Which operators carry a lower bound: one C–C σ bond and one C–H σ bond of the molecule C₃H₉NOS (SMILES CCONSC)

The molecule C₃H₉NOS (SMILES CCONSC, with its heavy atoms numbered from the left). Bond lengths in Å: C1–C2 1.52; C1–H8 1.09. We keep 4 electrons in 4 localized RHF/6-31G orbitals, and freeze the other 54. Filled in the mean field: 1 = σ(C1–C2), 2 = σ(C1–H8). Empty: 3 = σ*(C1–C2), 4 = σ*(C1–H8).

Let a_p and b_p remove an up and a down electron from orbital p, and E_pq = a_p†a_q + b_p†b_q. Then H = Σ h_pq E_pq + ½ Σ (pq|rs) (E_pq E_rs − δ_qr E_ps) is defined by these rounded integrals, with h_pq = h_qp and (pq|rs) = (qp|rs) = (rs|pq). Any others are set to zero. That can drop small repulsion integrals, apart from their mean field, which we add to h. With that and the rounding, this H is only a model of the active space. Energies are in millihartree.
h11 = −2213, h22 = −2127, h33 = −1303, h44 = −1261, h12 = −147, h13 = −161, h14 = −49, h23 = −58, h24 = −163, h34 = −29
(11|11) = 689, (11|22) = 403, (11|33) = 626, (11|44) = 407, (22|22) = 681, (22|33) = 415, (22|44) = 632, (33|33) = 618, (33|44) = 421, (44|44) = 635
(12|12) = 17, (13|13) = 153, (14|14) = 18, (23|23) = 21, (24|24) = 158, (34|34) = 21
(11|12) = 17, (11|13) = −11, (11|14) = 6, (11|23) = 30, (11|24) = 92, (11|34) = 7, (22|12) = 23, (22|13) = 94, (22|14) = 25, (22|23) = 8, (22|24) = −6, (22|34) = 12, (33|12) = 11, (33|13) = −2, (33|14) = 3, (33|23) = 22, (33|24) = 100, (44|12) = 15, (44|13) = 99, (44|14) = 18, (44|23) = 3, (44|24) = −15, (44|34) = 5
(12|13) = 9, (12|14) = 15, (12|23) = 16, (12|24) = 6, (12|34) = 15, (13|14) = 3, (13|23) = −4, (13|24) = 40, (13|34) = −4, (14|23) = 14, (14|24) = −4, (14|34) = 18, (23|24) = 5, (23|34) = 18, (24|34) = −7

E₀ is the lowest energy of this finite-basis H for N↑ = 2 up and N↓ = 2 down electrons. Write u_p = a_p†a_p and d_p = b_p†b_p for the occupations. ⟨H⟩ is linear in the moments, the expectation values of normal-ordered products, which make up the reduced density matrices (RDMs). As H is real, we can take the state to be real, so that a product and its adjoint have the same moment. We also average every state over exchanging up and down, so that ⟨d1⟩ = ⟨u1⟩ and so on. Minimizing ⟨H⟩ over all values of the moments that meet a chosen set of necessary conditions is a semidefinite program, and gives a lower bound (the variational 2-RDM method, or bootstrap).

The N-representability conditions that we impose are:
- Sum rules: ⟨(N↑ − 2)X⟩ = ⟨(N↓ − 2)X⟩ = 0, where X is 1, a_p†a_q or b_p†b_q.
- Box bounds: a product of occupations has a moment between 0 and 1, and any other moment is within ±0.5.
- ⟨A†A⟩ ≥ 0 for each single operator A that is a product of one or two creators or annihilators.
- The square O†O has ⟨O†O⟩ ≥ 0 for every real combination O of the operators in a chosen basis, so that their moment matrix ⟨A†B⟩ is positive semidefinite. It has a block for each way of changing N↑ and N↓, up to exchanging them: a†a (with b†b and 1), a†b, aa, ba, a†a†, a†b†, a and a†. Complete blocks give the P (pair), Q (hole pair) and G (particle–hole) conditions.

This H is small enough to diagonalize, so we do that first. To make a trial state, we take the main kets of the exact lowest state, and optimize and round their amplitudes. This trial state, which we don't normalize, gives an upper bound. In its kets, pq creates the singlet pair a_p†b_q† + a_q†b_p†, and pp creates a_p†b_p†.
ψ = 500|11 22⟩ − 46|11 44⟩ − 42|22 33⟩ − 10|13 24⟩ − 6|14 23⟩ − 4|11 33⟩ − 4|12 33⟩ + 4|33 44⟩ − 3|12 44⟩ − 3|22 44⟩
Its energy is U ≈ −5762.167, and its correlation energy, counted from its first ket, is 30. The orbitals hold 1.98, 1.98, 0.02 and 0.02 electrons. By the gap we mean U minus the lower bound, and by a gain or loss a rise or fall of the lower bound. We also use E₀ to judge our progress and decide when to stop.

We start with all 101 operators in the basis. The bound is then −5763.152, and the gap is 0.985. Adding the T1 and T2 conditions as well, ⟨O†O + OO†⟩ ≥ 0 for every cubic O, would leave 0.052. The question is which of our operators the bound needs, if we let the gap grow to a limit of about 6.3. Choices are made before rounding, and ties or very near ties are broken arbitrarily. Gains, losses and computed bounds follow from the rounded gaps, so a very small gain or loss shows as zero. Moments, matrix entries, weights and other diagnostics are each rounded from unrounded values, so they can disagree in the last digits, or show as zero when small. Numbers are computed in floating point unless they are called proved. Proved bounds are rounded outwards, and the windows between them come from the printed numbers, as do percentages. By the minimizer we mean the optimal moments, taken near their analytic centre if they aren't unique.

Leaving aside the smallest blocks:
block | operators | gap without it | gap with no other block
a†a | 33 | 25.21 | 6.46
a†b | 16 | 3.61 | 209.2
aa | 6 | 0.985 | 2503
ba | 16 | 1.719 | 418
a†a† | 6 | 0.985 | 2503
a†b† | 16 | 1.930 | 288.9

The dual solution is a certificate: it writes ⟨H⟩ as the bound plus nonnegative terms, such as weighted squares. A term's slack is its value in ψ, so the slacks add up to the gap and show where the bound, or ψ, falls short. In a tight certificate, an operator's square can therefore have a large weight only if the operator nearly annihilates ψ. A certificate's split into squares isn't unique, so squares that we quote in different places can come from different splits.

These are some of the certificate's main squares:
weight | operator | slack
561 | b1†b3 + 0.61 a1†a3 + 0.17 u4 − 0.31 + … | 0.05
517 | a2†a4 + 0.67 b2†b4 − 0.24 d4 + 0.36 + … | 0.04
458 | a1†b3 + 0.19 a2†b4 + 0.12 a1†b1 + 0.11 a3†b3 + … | 0.03
429 | u2 + 0.96 u4 + 0.45 d4 − 1.43 + … | 0.32
346 | a1†a3 + 0.15 a1†a4 − 0.12 b2†b4 + 0.11 d4 + … | 0.02
328 | d2 + 0.93 d4 + 0.2 b1†b2 − 1 + … | 0.23
246 | a2†b2† + 0.35 a1†b1† + 0.1 a4†b4† + 0.07 a2†b4† + … | 0.02
Since b1†b3 puts an electron into the nearly full σ(C1–C2), it nearly annihilates ψ, and its square averages to only 0.0075 there.
Since a2†a4 takes an electron from the nearly empty σ*(C1–H8), it nearly annihilates ψ, and its square averages to only 0.0089 there.
To see why u2 and the constant go together, note that u2|11 22⟩ = |11 22⟩. So this ket of ψ is annihilated by u2 − 1. Its square averages to 0.009 in ψ, against 1.0 for u2 alone.

We first remove the whole of blocks a†a†, a and a†, which leaves a gap of 0.985. We then try removing each operator in turn, and drop u1, d1, a1†b2, a2†b1, a3†b4, a4†b3, a2a1, a4a1, a3a2, a4a3, b3a1, b4a1, b1a2, b4a3, b1a4, b3a4, a1†b2†, a1†b3†, a1†b4†, a2†b1†, a2†b3†, a2†b4†, a3†b2†, a3†b4†, a4†b1† and a4†b3†, which add little. That leaves a gap of 1.016. From here we remove one operator at a time. Removing an operator is like adding an infinite ε to its diagonal entry in the moment matrix. As ε grows, the bound falls at the rate Z, the operator's diagonal entry in the certificate's Gram matrix. But Z shrinks as other operators take over, at first over the range r = −Z/(dZ/dε). So Zr is a rough guide to the loss. It is usually too low, and far too low if the others can't take over fully. One extra solve gives Z and r for every operator, from the interior-point solver's Hessian on the central path at a barrier weight of gap/200. The first time, we try every removal by solving again. After that we try the four with the least Zr, five at random, and those that lost least when last tried. We take the one that loses least, and the tables show it with a random sample of the others that we tried.

Next we remove these, with the gap after each: a3†a2 → 1.020; d3 → 1.026; b3a2 → 1.033; b2a1 → 1.040; b2†b3 → 1.047; b2a3 → 1.054; b4a2 → 1.057; a3†b2 → 1.068.

With 53 operators left, the gap is 1.068. We try 10 removals, and show 7.
operator | Z | r | Zr | loss
a4†a1 | 0.039 | 0.40 | 0.016 | 0.014
a1†b1 | 96 | 0.00038 | 0.036 | 0.382
a1†b4 | 6.6 | 0.0022 | 0.015 | 0.128
a4†b1 | 0.032 | 0.58 | 0.019 | 0.017
a4†b4 | 126 | 0.00032 | 0.040 | 0.175
a3†b3† | 1.3 | 0.057 | 0.074 | 0.631
a4†b2† | 69 | 0.00016 | 0.011 | 0.018
We remove a4†a1, which moves an electron from σ(C1–C2) to σ*(C1–H8).

With 52 operators left, the gap is 1.082. We try 9 removals, and show 6.
operator | Z | r | Zr | loss
a2†a3 | 105 | 0.0010 | 0.11 | 43.2
b2†b4 | 181 | 0.00017 | 0.031 | 10.59
a1†b4 | 7.0 | 0.0021 | 0.015 | 0.127
a4†b1 | 0.035 | 0.55 | 0.019 | 0.017
b2a4 | 94 | 0.00016 | 0.015 | 0.052
a4†b2† | 69 | 0.00017 | 0.012 | 0.018
We remove a4†b1, which moves an electron from σ(C1–C2) to σ*(C1–H8) and flips its spin.

Next we remove a4†b2†, which leaves a gap of 1.116.

With 50 operators left, the gap is 1.116. We try 14 removals, and show 7.
operator | Z | r | Zr | loss
a1†a4 | 80 | 0.00055 | 0.044 | 0.080
a2†a4 | 942 | 0.00056 | 0.53 | 0.547
a3†a4 | 25 | 0.0060 | 0.15 | 0.235
b4†b1 | 0.10 | 0.74 | 0.074 | 0.161
a4†b4 | 71 | 0.00026 | 0.018 | 0.189
a2†b2† | 176 | 0.00042 | 0.074 | 0.929
a3†b1† | 22 | 0.00057 | 0.013 | 0.048
We remove a3†b1†, which puts a pair into σ(C1–C2) and σ*(C1–C2).
The new minimizer has ⟨a1†b3†b2a2⟩ = −0.0011 (0.0000 in ψ; coefficient 64 in ⟨H⟩, counting every term with this moment). For A = a2†b2†, B = a3†b1† and C = a4†b4†,
⟨A†A⟩ = 1 − 2⟨u2⟩ + ⟨u2d2⟩ = 0.0092
⟨A†B⟩ = ⟨a1†b3†b2a2⟩ = −0.00106, ⟨B†B⟩ = 1 − ⟨u1⟩ − ⟨u3⟩ + ⟨u1d3⟩ = 0.0003
⟨A†C⟩ = ⟨a2†b2†b4a4⟩ = −0.0940, ⟨B†C⟩ = ⟨a1†b3†b4a4⟩ = 0.0001, ⟨C†C⟩ = 1 − 2⟨u4⟩ + ⟨u4d4⟩ = 0.99
So O = A + B + 0.1C has ⟨O†O⟩ = −0.0015, against 0.00065 in ψ.

Next we remove a1†a4, which leaves a gap of 1.216.

With 48 operators left, the gap is 1.216. We try 11 removals, and show 5.
operator | Z | r | Zr | loss
b1†b3 | 341 | 0.00016 | 0.055 | 8.32
d2 | 603 | 0.00023 | 0.14 | 0.365
b3†b2 | 0.10 | 0.85 | 0.085 | 0.141
b4†b1 | 0.10 | 0.80 | 0.080 | 0.141
a1†b1 | 144 | 0.00046 | 0.066 | 18.44
We remove b4†b1, which moves an electron from σ(C1–C2) to σ*(C1–H8).
The new minimizer has ⟨a2†b2†b4a4⟩ = −0.095 (−0.091 in ψ; coefficient 316 in ⟨H⟩). For A = a2†a4, B = b4†b2, C = b3†b1 and D = b4†b1,
⟨A†A⟩ = ⟨u4⟩ − ⟨u2u4⟩ = 0.009503
⟨A†B⟩ = ⟨a2†b2†b4a4⟩ = −0.09467, ⟨B†B⟩ = ⟨u2⟩ − ⟨u2u4⟩ = 0.9902
⟨A†C⟩ = ⟨a1†b2†b4a3⟩ = −0.01934, ⟨B†C⟩ = −⟨a1†a4†a3a2⟩ = 0.0035, ⟨C†C⟩ = ⟨u1⟩ − ⟨u1u3⟩ = 0.992
⟨A†D⟩ = ⟨a1†b2†b4a4⟩ = 0.0113, ⟨B†D⟩ = ⟨a1†a2⟩ − ⟨u4a1†a2⟩ = 0.000, ⟨C†D⟩ = −⟨u1a3†a4⟩ = 0.000, ⟨D†D⟩ = ⟨u1⟩ − ⟨u1u4⟩ = 0.98
So O = A + 0.096B + 0.02C − 0.01D has ⟨O†O⟩ = −0.000039, against 0.00011 in ψ.

Next we remove a1†b4, which leaves a gap of 1.493.

With 46 operators left, the gap is 1.493. We try 12 removals, and show 8.
operator | Z | r | Zr | loss
a3†a1 | 2.3 | 0.0083 | 0.019 | 6.32
a4†a2 | 4.1 | 0.0068 | 0.028 | 8.16
a4†a3 | 12 | 0.0046 | 0.055 | 0.112
u4 | 494 | 0.00018 | 0.089 | 24.28
b2†b4 | 384 | 0.000070 | 0.027 | 10.75
b3†b2 | 0.088 | 0.89 | 0.078 | 0.150
b4†b3 | 38 | 0.0057 | 0.22 | 0.186
b3a3 | 86 | 0.00044 | 0.038 | 0.644
We remove a4†a3, which moves an electron from σ*(C1–C2) to σ*(C1–H8). That makes d2 matter more: its loss rises from 0.299 to 0.556.

With 45 operators left, the gap is 1.605. We try 20 removals, and show 7.
operator | Z | r | Zr | loss
a2†a1 | 43 | 0.0076 | 0.33 | 1.42
a3†a4 | 38 | 0.0081 | 0.31 | 0.594
b1†b3 | 289 | 0.000079 | 0.023 | 8.32
b3†b2 | 0.083 | 0.91 | 0.076 | 0.145
b3†b4 | 15 | 0.0060 | 0.090 | 0.172
a4†b2 | 4.4 | 0.040 | 0.18 | 3.14
b2a2 | 1.0 | 0.070 | 0.070 | 0.515
We remove b3†b2, which moves an electron from σ(C1–H8) to σ*(C1–C2).
The new minimizer has ⟨u2u3⟩ = 0.0080 (0.0074 in ψ) and ⟨a2†b2†b3a3⟩ = −0.020 (−0.008 in ψ; coefficient 42 in ⟨H⟩). For A = a2†a3, B = b1†b2, C = b3†b2 and D = u2,
⟨A†A⟩ = ⟨u3⟩ − ⟨u2u3⟩ = 0.000552
⟨A†B⟩ = ⟨a1†b3†b2a2⟩ = −0.00105, ⟨B†B⟩ = ⟨u2⟩ − ⟨u1u2⟩ = 0.0081
⟨A†C⟩ = ⟨a2†b2†b3a3⟩ = −0.0201, ⟨B†C⟩ = −⟨u2a1†a3⟩ = −0.001, ⟨C†C⟩ = ⟨u2⟩ − ⟨u2u3⟩ = 0.98
⟨A†D⟩ = ⟨a2†a3⟩ = −0.0109, ⟨B†D⟩ = ⟨d2a1†a2⟩ = 0.000, ⟨C†D⟩ = ⟨d2a2†a3⟩ = −0.01, ⟨D†D⟩ = ⟨u2⟩ = 0.99
So O = A + 0.1B + 0.02C + 0.01D has ⟨O†O⟩ = −0.00012, against 0.00065 in ψ.

With 44 operators left, the gap is 1.750. We try 16 removals, and show 6.
operator | Z | r | Zr | loss
a1†a2 | 62 | 0.0055 | 0.34 | 0.659
a1†a3 | 532 | 0.000057 | 0.030 | 6.66
b1†b3 | 544 | 0.000058 | 0.032 | 8.67
b2†b4 | 465 | 0.000094 | 0.044 | 10.98
b3†b4 | 15 | 0.0070 | 0.11 | 0.188
d4 | 319 | 0.00065 | 0.21 | 54.5
We remove b3†b4, which moves an electron from σ*(C1–H8) to σ*(C1–C2). That makes d2 matter more: its loss rises from 0.502 to 1.07.

With 43 operators left, the gap is 1.938. We try 14 removals, and show 7.
operator | Z | r | Zr | loss
a1†a3 | 481 | 0.000065 | 0.031 | 7.06
b2†b1 | 54 | 0.0073 | 0.39 | 0.615
d2 | 512 | 0.00073 | 0.37 | 1.07
b3†b1 | 4.8 | 0.0068 | 0.033 | 0.895
b4†b2 | 4.9 | 0.0069 | 0.034 | 0.395
b2a2 | 1.0 | 0.13 | 0.13 | 0.723
a3†b3† | 1.4 | 0.14 | 0.20 | 1.012
We remove b4†b2, which moves an electron from σ(C1–H8) to σ*(C1–H8). That makes d2 matter more: its loss rises from 1.07 to 2.37.
The new minimizer has ⟨a1†b4†b2a4⟩ = −0.0011 (0.0000 in ψ; coefficient −16 in ⟨H⟩) and ⟨a2†b2†b4a3⟩ = −0.009 (0.000 in ψ; coefficient 20 in ⟨H⟩). For A = a2†a4, B = b1†b4, C = a2†a3 and D = b4†b2,
⟨A†A⟩ = ⟨u4⟩ − ⟨u2u4⟩ = 0.00997
⟨A†B⟩ = ⟨a1†b4†b2a4⟩ = −0.00105, ⟨B†B⟩ = ⟨u4⟩ − ⟨u1u4⟩ = 0.0006
⟨A†C⟩ = ⟨a3†a4⟩ − ⟨u2a3†a4⟩ = −0.00017, ⟨B†C⟩ = ⟨a1†b3†b2a4⟩ = 0.00012, ⟨C†C⟩ = ⟨u3⟩ − ⟨u2u3⟩ = 0.0009
⟨A†D⟩ = ⟨a2†b2†b4a4⟩ = −0.0942, ⟨B†D⟩ = 0, ⟨C†D⟩ = ⟨a2†b2†b4a3⟩ = −0.0094, ⟨D†D⟩ = ⟨u2⟩ − ⟨u2u4⟩ = 0.990
So O = A + 0.8B + 0.7C + 0.1D has ⟨O†O⟩ = −0.0012, against 0.00053 in ψ.

With 42 operators left, the gap is 2.333. We try 16 removals, and show 9.
operator | Z | r | Zr | loss
a1†a2 | 51 | 0.0082 | 0.42 | 0.67
a1†a3 | 468 | 0.00015 | 0.070 | 7.92
u3 | 6.7 | 0.014 | 0.094 | 36.2
b2†b1 | 55 | 0.013 | 0.72 | 0.89
a3a1 | 70 | 0.0014 | 0.10 | 0.84
a4a2 | 173 | 0.00064 | 0.11 | 0.84
b1a1 | 0.91 | 0.14 | 0.13 | 0.565
b2a2 | 1.0 | 0.18 | 0.18 | 0.75
b1a3 | 136 | 0.0022 | 0.30 | 37.2
We remove b1a1, which takes a pair from σ(C1–C2). That makes a3†b3† matter more: its loss rises from 1.05 to 3.15.
The new minimizer has ⟨a3†b3†b4a4⟩ = −0.0006 (0.0013 in ψ; coefficient 42 in ⟨H⟩), ⟨a1†b1†b4a4⟩ = −0.025 (−0.006 in ψ; coefficient 36 in ⟨H⟩), ⟨a2†b2†b3a3⟩ = −0.021 (−0.008 in ψ; coefficient 42 in ⟨H⟩), ⟨u1d1⟩ = 0.99, ⟨u2d2⟩ = 0.99, ⟨u3d3⟩ = 0.0082, ⟨u4d4⟩ = 0.0096, ⟨a1†b1†b2a2⟩ = 0.00, ⟨a1†b1†b3a3⟩ = −0.088 and ⟨a2†b2†b4a4⟩ = −0.093. For O = b3a3 + b4a4 + 0.1 b1a1 + 0.1 b2a2,
⟨O†O⟩ = ⟨u3d3⟩ + ⟨u4d4⟩ + 0.01⟨u1d1⟩ + 0.01⟨u2d2⟩ + 2⟨a3†b3†b4a4⟩ + 0.2⟨a1†b1†b3a3⟩ + 0.2⟨a2†b2†b3a3⟩ + 0.2⟨a1†b1†b4a4⟩ + 0.2⟨a2†b2†b4a4⟩ + 0.02⟨a1†b1†b2a2⟩ = 0.0376 (diagonal) − 0.0466 (cross terms) = −0.0090, against 0.00049 in ψ.

With 41 operators left, the gap is 2.898. We try 11 removals, and show 7.
operator | Z | r | Zr | loss
a1†a3 | 463 | 0.00026 | 0.12 | 7.99
a2†b3 | 43 | 0.0091 | 0.39 | 25.94
a3†b1 | 3.6 | 0.13 | 0.47 | 3.37
a3a1 | 102 | 0.0010 | 0.10 | 0.70
a4a2 | 121 | 0.00090 | 0.11 | 0.70
b2a2 | 1.7 | 0.20 | 0.34 | 0.64
b2a4 | 135 | 0.0028 | 0.38 | 36.9
We remove b2a2, which takes a pair from σ(C1–H8).
The new minimizer has ⟨a3†b3†b4a4⟩ = −0.0055 (0.001 in ψ; coefficient 42 in ⟨H⟩), ⟨a2†b2†b3a3⟩ = −0.031 (−0.008 in ψ; coefficient 42 in ⟨H⟩), ⟨u2d2⟩ = 0.99, ⟨u3d3⟩ = 0.008, ⟨u4d4⟩ = 0.0096 and ⟨a2†b2†b4a4⟩ = −0.095. For O = b4a4 + 0.7 b3a3 + 0.1 b2a2,
⟨O†O⟩ = ⟨u4d4⟩ + 0.49⟨u3d3⟩ + 0.01⟨u2d2⟩ + 1.4⟨a3†b3†b4a4⟩ + 0.2⟨a2†b2†b4a4⟩ + 0.14⟨a2†b2†b3a3⟩ = 0.0096 + 0.0039 + 0.0099 − 0.0077 − 0.0190 − 0.0043 = −0.0076, against 0.0044 in ψ.

With 40 operators left, the gap is 3.54. We try 10 removals, and show 8.
operator | Z | r | Zr | loss
a1†a2 | 70 | 0.0067 | 0.47 | 0.74
a3†a1 | 5.8 | 0.074 | 0.43 | 16.07
u3 | 7.2 | 0.015 | 0.11 | 36.2
b2†b4 | 817 | 0.0036 | 2.9 | 31.7
a1†b3 | 353 | 0.0011 | 0.39 | 0.89
a3†b1 | 3.4 | 0.14 | 0.48 | 3.26
a3a1 | 53 | 0.0011 | 0.058 | 0.33
a4a2 | 124 | 0.00051 | 0.063 | 0.33
We remove a3a1, which takes a pair from σ(C1–C2) and σ*(C1–C2).
The new minimizer has ⟨a1†a3†a4a2⟩ = −0.0046 (0.000 in ψ; coefficient 4 in ⟨H⟩), ⟨u1u3⟩ = 0.000 and ⟨u2u4⟩ = 0. For O = a3a1 + a4a2,
⟨O†O⟩ = ⟨u1u3⟩ + ⟨u2u4⟩ + 2⟨a1†a3†a4a2⟩ = 0.0000 + 0.0000 − 0.0092 = −0.0092, against 0.00015 in ψ.

Next we remove a4a2, which leaves a gap of 3.87.

With 38 operators left, the gap is 3.87. We try 13 removals, and show 9.
operator | Z | r | Zr | loss
a1†a2 | 84 | 0.0050 | 0.42 | 0.80
a2†a3 | 93 | 0.0028 | 0.26 | 132.7
u3 | 7.7 | 0.015 | 0.12 | 36.1
a4†a2 | 10 | 0.47 | 4.7 | 20.45
b2†b1 | 81 | 0.0091 | 0.74 | 0.94
a1†b3 | 404 | 0.0014 | 0.57 | 0.73
a3†b1 | 3.9 | 0.16 | 0.62 | 3.28
a2†b2† | 325 | 0.0030 | 1.0 | 20.53
a4†b4† | 4.0 | 0.26 | 1.0 | 19.40
We remove a1†b3, which moves an electron from σ*(C1–C2) to σ(C1–C2) and flips its spin.
The new minimizer has ⟨a1†b2†b3a4⟩ = −0.036 (−0.012 in ψ; coefficient 56 in ⟨H⟩). For A = a1†b3, B = a2†b4, C = a3†b1 and D = a4†b2,
⟨A†A⟩ = ⟨u3⟩ − ⟨u1d3⟩ = 0.0074
⟨A†B⟩ = −⟨a1†b4†b3a2⟩ = 0.0011, ⟨B†B⟩ = ⟨u4⟩ − ⟨u2d4⟩ = 0.010
⟨A†C⟩ = −⟨a1†b1†b3a3⟩ = 0.089, ⟨B†C⟩ = −⟨a1†b2†b3a4⟩ = 0.036, ⟨C†C⟩ = ⟨u1⟩ − ⟨u1d3⟩ = 0.99
⟨A†D⟩ = −⟨a1†b2†b3a4⟩ = 0.036, ⟨B†D⟩ = −⟨a2†b2†b4a4⟩ = 0.092, ⟨C†D⟩ = −⟨a1†b4†b3a2⟩ = 0.00, ⟨D†D⟩ = ⟨u2⟩ − ⟨u2d4⟩ = 0.99
So O = A + 0.8B − 0.1C − 0.1D has ⟨O†O⟩ = −0.010, against 0.0003 in ψ.

With 37 operators left, the gap is 4.60. We try 16 removals, and show 8.
operator | Z | r | Zr | loss
1 | 1386 | 0.0058 | 8.0 | 8.72
a1†a2 | 115 | 0.0050 | 0.58 | 0.91
b2†b1 | 94 | 0.0090 | 0.85 | 2.27
d2 | 616 | 0.00082 | 0.51 | 1.57
b3†b1 | 6.2 | 0.11 | 0.68 | 6.38
a2†b3 | 51 | 0.0030 | 0.15 | 25.6
a1†b1† | 235 | 0.0031 | 0.73 | 19.00
a3†b3† | 3.5 | 0.34 | 1.2 | 21.59
We remove a1†a2, which moves an electron from σ(C1–H8) to σ(C1–C2). That makes d2 matter more: its loss rises from 1.57 to 2.97.
The new minimizer has ⟨a1†b1†b2a2⟩ = 0.007 (0.001 in ψ; coefficient 34 in ⟨H⟩) and ⟨a1†a4†a3a2⟩ = −0.0060 (−0.0035 in ψ; coefficient −100 in ⟨H⟩). For A = a1†a2, B = b2†b1, C = a3†a4 and D = b4†b3,
⟨A†A⟩ = ⟨u2⟩ − ⟨u1u2⟩ = 0.0081
⟨A†B⟩ = ⟨a1†b1†b2a2⟩ = 0.0072, ⟨B†B⟩ = ⟨u1⟩ − ⟨u1u2⟩ = 0.0103
⟨A†C⟩ = ⟨a1†a4†a3a2⟩ = −0.0060, ⟨B†C⟩ = ⟨a1†b3†b4a2⟩ = 0.0000, ⟨C†C⟩ = ⟨u4⟩ − ⟨u3u4⟩ = 0.0095
⟨A†D⟩ = ⟨a1†b3†b4a2⟩ = 0.0000, ⟨B†D⟩ = ⟨a1†a4†a3a2⟩ = −0.0060, ⟨C†D⟩ = ⟨a3†b3†b4a4⟩ = −0.0006, ⟨D†D⟩ = ⟨u3⟩ − ⟨u3u4⟩ = 0.0089
So O = A − 0.9B + 0.5C − 0.5D has ⟨O†O⟩ = −0.0030, against 0.010 in ψ.

Every removal that we try now would take the gap past our limit, so we stop. A check of all the removals shows that the cheapest, of b2†b1, would raise it to 7.36. We end with these 36 operators, for which the bound is −5767.68 and the gap is 5.51:
Block a†a: all but u1, a1†a2, a1†a4, a3†a2, a4†a1, a4†a3, d1, b2†b3, b3†b2, d3, b3†b4, b4†b1 and b4†b2
Block a†b: a1†b1, a2†b2, a2†b3, a2†b4, a3†b1, a3†b3, a4†b2, a4†b4
Block ba: b1a3, b3a3, b2a4, b4a4
Block a†b†: a1†b1†, a2†b2†, a3†b3†, a4†b4†

Losses don't add. Two operators that can stand in for each other lose more together than the sum, and two that need each other lose less. We try a random 40 of the 427 pairs that share an orbital or a block. These are the three that lose most relative to the sum, the two that lose least, and three more at random:
A | B | without A | without B | without both
a1†a3 | b1†b3 | 8.49 | 12.23 | 130.1
a1†a3 | a3†b3 | 8.49 | 57.9 | 214.1
a2†a3 | b1a3 | 133.8 | 35.8 | 169.7
a3†a4 | a3†b1 | 2.25 | 26.1 | 62.6
a4†a2 | a2†b2 | 20.27 | 21.27 | 41.4
u4 | b1†b4 | 25.8 | 155.5 | 158.3
a2†b2 | a3†b3 | 21.27 | 57.9 | 58.2
a3†b1 | b1a3 | 26.1 | 35.8 | 62.0

The sum-of-squares certificate for the conditions that we chose, rounded to rational numbers and verified in exact arithmetic, proves E₀ ≥ −5767.69. These are some of its main squares:
weight | operator | slack
959 | a1†a3 + 0.4 d2 + 0.34 d4 − 0.31 a2†a4 + … | 0.4
737 | d2 + 0.77 d4 + 0.64 u4 − 1.36 + … | 0.9
718 | a2†b4 + 0.14 a4†b4 + 0.12 a2†b3 − 0.1 a4†b2 + … | 0.6
503 | b2†b4 + 0.73 b1†b3 − 0.37 u2 + 0.37 + … | 0.5
207 | a2†b2† + 0.6 a1†b1† + 0.11 a4†b4† + 0.1 a3†b3† | 0.4
166 | u4 − 0.63 d4 + 0.49 u2 − 0.48 + … | 0.4
Note that d2|11 22⟩ = |11 22⟩. So this ket of ψ is annihilated by d2 − 1. Its square averages to 0.009 in ψ, against 1.0 for d2 alone.

With the trial state, we have proved −5767.69 ≤ E₀ ≤ −5762.16, a window of 5.53, or 18% of ψ's correlation energy. Our earlier diagonalization gave E₀ ≈ −5762.22, so the lower bound is off by 5.47 and the upper by 0.06.